Weighted clusters for a compass-type model on the bilayer honeycomb lattice, K = (−0.3, −0.4, −1)

Spins 1/2 with Pauli matrices σ = (X, Y, Z) sit on the infinite bilayer honeycomb lattice. Its 2D cell has four sites (A1 to A4), and A4(0,−1) is A4 shifted by (0,−1) cells. Each cell's eight bonds form three symmetry classes:
class 1, K₁ = −0.3: x-bonds A1–A4, A1–A4(0,−1), A2–A3, A2–A3(0,−1) (in a layer, making chains)
class 2, K₂ = −0.4: y-bonds A1–A4(−1,0), A2–A3(−1,0) (in a layer, making dimers)
class 3, K₃ = −1: z-bonds A1–A2, A3–A4 (rungs, making dimers)
H = Σ K σᵞᵢσᵞⱼ counts each bond once. Here γ is the bond's own axis. Bound the ground-state energy per site, e.

Bounds are rounded outwards (lower ones down, upper ones up), and a tiny safety margin can shift even round values. Gaps and percentages come from the printed numbers.

Let k₁, k₂, k₃ be the means of ⟨σᵞσᵞ⟩ over each class. Then e = −0.3 k₁ − 0.2 k₂ − 0.5 k₃. A site's half of its bonds splits by axis into anticommuting sums, with norms (0.3, 0.2, 0.5) at A1. Their squares add, so e ≥ −√(0.3² + 0.2² + 0.5²) ≥ −0.6165.

Any state bounds e from above. These repeat a unit along the given cell vectors, perhaps with commuting or disjoint gates on top, so that interval arithmetic can evaluate them on the infinite lattice.
optimized unit | repeated by | e ≤
four unentangled spins | (1,0) (0,1) | −0.5 + 10⁻⁶
four spins with 8 commuting gates exp(−iθSᶻSᶻ), one a bond, in local axes | (1,0) (0,1) | −0.5413
one 16-site cluster | (2,−2) (1,1) | −0.5580
one 16-site cluster joined by three 4-site gates | (2,−2) (1,1) | −0.5714

For Anderson's cluster bound, spread one cell's total couplings, −1.2 for k₁, −0.8 for k₂ and −2 for k₃, over the matching terms in a cluster, to make an operator W. Averaged over its symmetry copies, ⟨W⟩ = 4e in the ground state, so e ≥ λ/4 for its lowest eigenvalue λ. The weights can be tuned, and other terms added with weights that cancel over equivalent places, since neither changes that average. These are five of 38 clusters tried with tuned weights, each the best trade-off of bound and simplicity in its size range, except III, picked as a weaker contrast:
I, A1 with its four neighbours: A1, A4(−1,0), A2, A4, A4(0,−1)
II, a class-1 bond with its six neighbours: A1, A4, A2, A3, A1(0,1), A4(0,−1), A1(1,0), A4(−1,0)
III, a class-3 bond with four of its six neighbours and four further sites: A1, A2, A3, A4, A3(0,−1), A4(0,−1), A1(1,0), A2(1,0), A1(1,−1), A2(1,−1)
IV, A1 with its four neighbours and six further sites: A1, A4(−1,0), A2, A4, A4(0,−1), A3, A3(0,−1), A1(0,1), A1(0,−1), A1(1,0), A1(1,−1)
V, A1 with its four neighbours and eight further sites: A1, A4(−1,0), A2, A3(−1,0), A4, A4(0,−1), A1(1,0), A1(1,−1), A4(1,−1), A3, A3(0,−1), A1(0,1), A1(0,−1)

The table has certified lower bounds on e, with the number of free weights in brackets. The gap is from a row's best bound to the best trial state's energy, relative to that energy's magnitude, 0.5714.
cluster | sites | bonds by class | equal weights | tuned weights | added pair terms | added four-site terms | gap | seconds
I | 5 | 2+1+1 | −0.6165 | none free | none free | none free | 7.9% | <0.1
II | 8 | 4+2+2 | −0.6001 | −0.5911 (2) | −0.5911 (12) | not run | 3.4% | 0.2
III | 10 | 4+4+5 | −0.6443 | −0.6138 (2) | −0.6134 (12) | not run | 7.4% | 0.5
IV | 11 | 6+3+3 | −0.5938 | −0.5847 (4) | −0.5847 (45) | not run | 2.3% | 2
V | 13 | 8+4+4 | −0.6449 | −0.5846 (7) | −0.5845 (72) | not run | 2.3% | 70
On V, tuned weights close 82% of the gap from −0.6449 and added pair terms 0.14%. The 8 sites of II beat the 10 of III by 0.0223.

Number the sites of IV from 1 to 11. Each row's terms share its weight evenly.
for | terms | equal weight | mean in a ground state of that W | tuned weight
k₁ | 1–4, 1–5 | −0.4 | 0.272 | −0.9
k₁ | 3–6, 3–7 | −0.4 | 0.430 | 0
k₁ | 4–8, 5–9 | −0.4 | 0.386 | −0.3
k₂ | 1–2 | −4/15 | 0.479 | −0.4
k₂ | 4–10, 5–11 | −8/15 | 0.400 | −0.4
k₃ | 1–3 | −2/3 | 0.781 | −1
k₃ | 4–6, 5–7 | −4/3 | 0.808 | −1
Equal weights let k₁ be 0.272 on 1–4 but 0.430 on the equivalent 3–6. Tuning gives these two terms the weights −0.45 and 0, and both means become 0.333 in a mixture of the tuned W's lowest states. With these rounded weights, interval Cholesky factorization proves W ≥ −2.3397, so e ≥ −0.5850. The table's −0.5847 comes from a separate certificate, with the weights tuned to seven decimals.

The best lower bound is the table's entry for V with added pair terms, whose certificate isn't printed. So −0.5845 ≤ e ≤ −0.5714, which is 0.0714 to 0.0845 below the unentangled state's −0.5. Diagonalizing 16 sites with periods (2,−1) (0,2) gives an uncertified −0.5821.
uncertified mean | optimum of cluster V | best trial state | difference × coefficient in e
k₁ | 0.3301 | 0.2326 | 0.0293
k₂ | 0.3347 | 0.2975 | 0.0074
k₃ | 0.8369 | 0.8843 | −0.0237
The last column adds up to 0.0130, which differs from cluster V's gap of 0.0131 owing to rounding.

Retuning cluster IV, without added terms, at other values of K₁ gives these bounds, beside its uncertified means:
K₁ | e ≥ | k₁ | k₂ | k₃
−0.9 | −0.9901 | 0.88 | 0.14 | 0.34
−0.7 | −0.8214 | 0.79 | 0.18 | 0.46
−0.5 | −0.6793 | 0.61 | 0.26 | 0.65
−0.1 | −0.5433 | 0.10 | 0.37 | 0.92
0.1 | −0.5433 | −0.10 | 0.37 | 0.92
0.5 | −0.6793 | −0.61 | 0.26 | 0.65
Used as a trial state at another K₁, the original ground state has energy e + (k₁)(K₁ + 0.3), which can't be below that row's bound. Since e ≤ −0.5714, K₁ = −0.1 gives k₁ ≥ (−0.5433 + 0.5714)/0.2 ≥ 0.140 and K₁ = −0.5 gives k₁ ≤ (−0.6793 + 0.5714)/(−0.2) ≤ 0.540.